Moment hierarchy for the mixed-field Ising antiferromagnet on a five-coordinated tetragonal net, J = (1, 1, 1), g = 1.2, h = 2.5

Spins 1/2 with Pauli matrices X, Y, Z sit on an infinite five-coordinated tetragonal net. Its 3D cell has eight sites (A1 to A8), and A3(0,0,1) is A3 shifted by (0,0,1) cells. Each cell's 20 bonds form three symmetry classes:
class 1, J₁ = 1: A1–A7, A2–A3, A4–A5, A6–A8 (making dimers)
class 2, J₂ = 1: A1–A2, A1–A3(0,0,1), A2–A7(0,0,−1), A3–A7, A4–A6(0,0,1), A4–A8, A5–A6, A5–A8(0,0,1) (making chains)
class 3, J₃ = 1: A1–A6(0,1,0), A1–A6(0,1,1), A2–A5(−1,1,0), A2–A5(−1,1,−1), A3–A4, A3–A4(0,0,−1), A7–A8(−1,0,0), A7–A8(−1,0,1) (making chains)
H = Σ J ZᵢZⱼ − h Σ Xᵢ − g Σ Zᵢ counts each bond once, with g = 1.2 and h = 2.5. Bound the ground-state energy per site, e.

Bounds and proved ranges are rounded outwards (lower ends down, upper ends up). Gaps and percentages come from the printed numbers.

Let z₁, z₂, z₃ be the means of ⟨ZZ⟩ over each class, x that of ⟨X⟩ over the sites and m that of ⟨Z⟩ over the sites. Then e = 0.5 z₁ + z₂ + z₃ − 2.5 x − 1.2 m. Squares give a first bound. Products are symmetrized, so that anticommuting strings cancel, and a string outside H is bounded by ±1.
Call A1 site 0 and A7, A2, A3(0,0,1), A6(0,1,0), A6(0,1,1) sites 1 to 5, with T₁ = Z₀Z₁, T₂ = Z₀Z₂+Z₀Z₃, T₃ = Z₀Z₄+Z₀Z₅, T₄ = X₀ and T₅ = Z₀. For V = −1.42 − 0.2 T₁ − 0.2 T₂ − 0.2 T₃ + T₄ + 0.28 T₅,
  0 ≤ V² = 2.0164 + 0.568 T₁ + 0.568 T₂ + 0.568 T₃ − 2.84 T₄ − 0.7952 T₅ + 0.04 T₁² + 0.08 T₁T₂ + 0.08 T₁T₃ − 0.4 T₁T₄ − 0.112 T₁T₅ + 0.04 T₂² + 0.08 T₂T₃ − 0.4 T₂T₄ − 0.112 T₂T₅ + 0.04 T₃² − 0.4 T₃T₄ − 0.112 T₃T₅ + T₄² + 0.56 T₄T₅ + 0.0784 T₅².
On average T₁ = z₁, T₂ = 2z₂, T₃ = 2z₃, T₄ = x, T₅ = m, T₁² = 1, T₁T₂ ≤ 2, T₁T₃ ≤ 2, T₁T₄ = 0, T₁T₅ = m, T₂² ≤ 4, T₂T₃ ≤ 4, T₂T₄ = 0, T₂T₅ = 2m, T₃² ≤ 4, T₃T₄ = 0, T₃T₅ = 2m, T₄² = 1, T₄T₅ = 0 and T₅² = 1, so 0.568 z₁ + 1.136 z₂ + 1.136 z₃ − 2.84 x − 1.3552 m ≥ −4.0948.
Multiplying by 0.8803 gives e ≥ −3.60466 + R, with the remainder R = −0.00002 z₁ − 0.00003 z₂ − 0.00003 z₃ + 0.00006 x − 0.00702 m (rounded away from zero). Since z₁ ≤ 1, z₂ ≤ 1, z₃ ≤ 1, x ≥ −1 and m ≤ 1, R ≥ −0.00716. So e ≥ −3.6119.

Any state bounds e from above. These repeat a unit along the given cell vectors, perhaps with commuting or disjoint gates on top, so that interval arithmetic can evaluate them on the infinite lattice.
optimized unit | repeated by | e ≤
24 unentangled spins | (1,0,1) (1,0,−2) (0,1,1) | −2.6920
24 spins with 60 commuting gates exp(−iθSᶻSᶻ), one a bond, in local axes | (1,0,1) (1,0,−2) (0,1,1) | −2.8061
one 16-site and one 8-site cluster | (1,0,1) (1,0,−2) (0,1,1) | −2.7500
one 16-site cluster joined by four 4-site gates | (1,0,0) (0,1,0) (0,0,2) | −2.8111

The matrix ⟨P†Q⟩ over any list of operators is positive semidefinite in every state. A ground state averaged over symmetries keeps its energy, so entries can be equated under translations and 16 point operations, and many vanish or coincide by spin symmetries and time reversal. Optimizing over the remaining entries, or moments, is a semidefinite program, whose dual certificate is verified in interval arithmetic. The list is centred on A1, with 1 included, and reach is the sum of an operator's sites' distances from the centre, in bonds. For example, with A1, A7, A2, A6(0,1,0) as sites 0 to 3, the matrix's real part includes
P \ Q | Z₀ | Z₁ | Z₂ | Z₃ | iY₀
Z₀ | 1 | z₁ | z₂ | z₃ | x
Z₁ | z₁ | 1 | ⟨Z₁Z₂⟩ | ⟨Z₁Z₃⟩ | 0
Z₂ | z₂ | ⟨Z₁Z₂⟩ | 1 | ⟨Z₂Z₃⟩ | 0
Z₃ | z₃ | ⟨Z₁Z₃⟩ | ⟨Z₂Z₃⟩ | 1 | 0
iY₀ | x | 0 | 0 | 0 | 1

rung | operators added (how many) | moments | e ≥ | relative gap to −2.8111 | uncertified z₁, z₂, z₃, x, m | seconds
1 | X, Y, Z to reach 1 (18); H's own bond strings to reach 1 (5) | 57 | −3.2771 | 17% | −0.68, −0.68, −0.68, 0.60, 0.06 | <0.1
2 | X, Y, Z to reach 2 (72); H's own bond strings to reach 4 (36) | 596 | −2.9322 | 4.3% | −0.43, −0.35, −0.35, 0.75, 0.12 | 0.3
3 | other Pauli strings on bonds to reach 1 (40) | 1228 | −2.9040 | 3.3% | −0.38, −0.32, −0.31, 0.78, 0.12 | 0.9
4 | X, Y, Z to reach 3 (195); H's own bond strings to reach 6 (105) | 4064 | −2.8849 | 2.6% | −0.38, −0.31, −0.30, 0.78, 0.12 | 27

Starting from rung 3's −2.9040, each group of operators is either dropped or extended by one shell, and the extensions' gains were used to choose rung 4:
operators | e ≥ if dropped | next reach (how many) | moments | e ≥ if extended
X, Y, Z | −3.2325 | 3 (195) | 2788 | −2.8856
H's own bond strings | −2.9057 | 5 (84) | 2022 | −2.9022
other Pauli strings on bonds | −2.9322 | not run | – | –
Dropping X, Y, Z costs most, 0.3285 or 354% of that rung's gap. Of the extensions that were run, that of X, Y, Z gains most, 0.0184 or 20% of that rung's gap.

Rung 4 raises the −3.6119 worked out above to −2.8849, with a separate certificate that isn't printed. So −2.8849 ≤ e ≤ −2.8111, which is 0.1191 to 0.1929 below the unentangled state's −2.6920. Diagonalizing 16 sites with periods (1,0,0) (0,1,0) (0,0,2) gives an uncertified −2.8456. Minimizing and maximizing a mean under rung 3 and e ≤ −2.8111 bounds it too.
symmetry-averaged mean | rung 4, uncertified | best trial state | proved range
z₁ | −0.375 | −0.160 | −0.703 to 0.089
z₂ | −0.309 | −0.164 | −0.580 to −0.046
z₃ | −0.304 | −0.135 | not run
x | 0.775 | 0.907 | not run
m | 0.122 | 0.137 | −0.017 to 0.259
ZZ on A1–A3 (2 steps) | 0.248 | not run | −0.154 to 0.564
ZZ on A1–A1(0,0,1) (2 steps) | 0.037 | not run | −0.401 to 0.442
ZZ on A1–A8 (3 steps) | −0.200 | not run | −0.582 to 0.327
ZZ on A1–A4(0,0,−1) (3 steps) | −0.273 | not run | not run
ZZ on A1–A7(1,0,0) (4 steps) | 0.318 | not run | not run

At other values of h, rung 3 and a state with commuting gates, its repeating unit and angles chosen afresh for each row, give these bounds, beside some of the rung's uncertified means:
h | e ≥ | e ≤ | relative gap | x | ZZ on A1–A3
1 | −2.0919 | −1.8077 | 16% | 0.30 | 0.50
1.5 | −2.2813 | −2.0644 | 11% | 0.46 | 0.47
2 | −2.5524 | −2.3960 | 6.5% | 0.63 | 0.38
3 | −3.3195 | −3.2716 | 1.5% | 0.88 | 0.15
3.5 | −3.7713 | −3.7444 | 0.72% | 0.92 | 0.09
4.5 | −4.7156 | −4.7040 | 0.25% | 0.96 | 0.05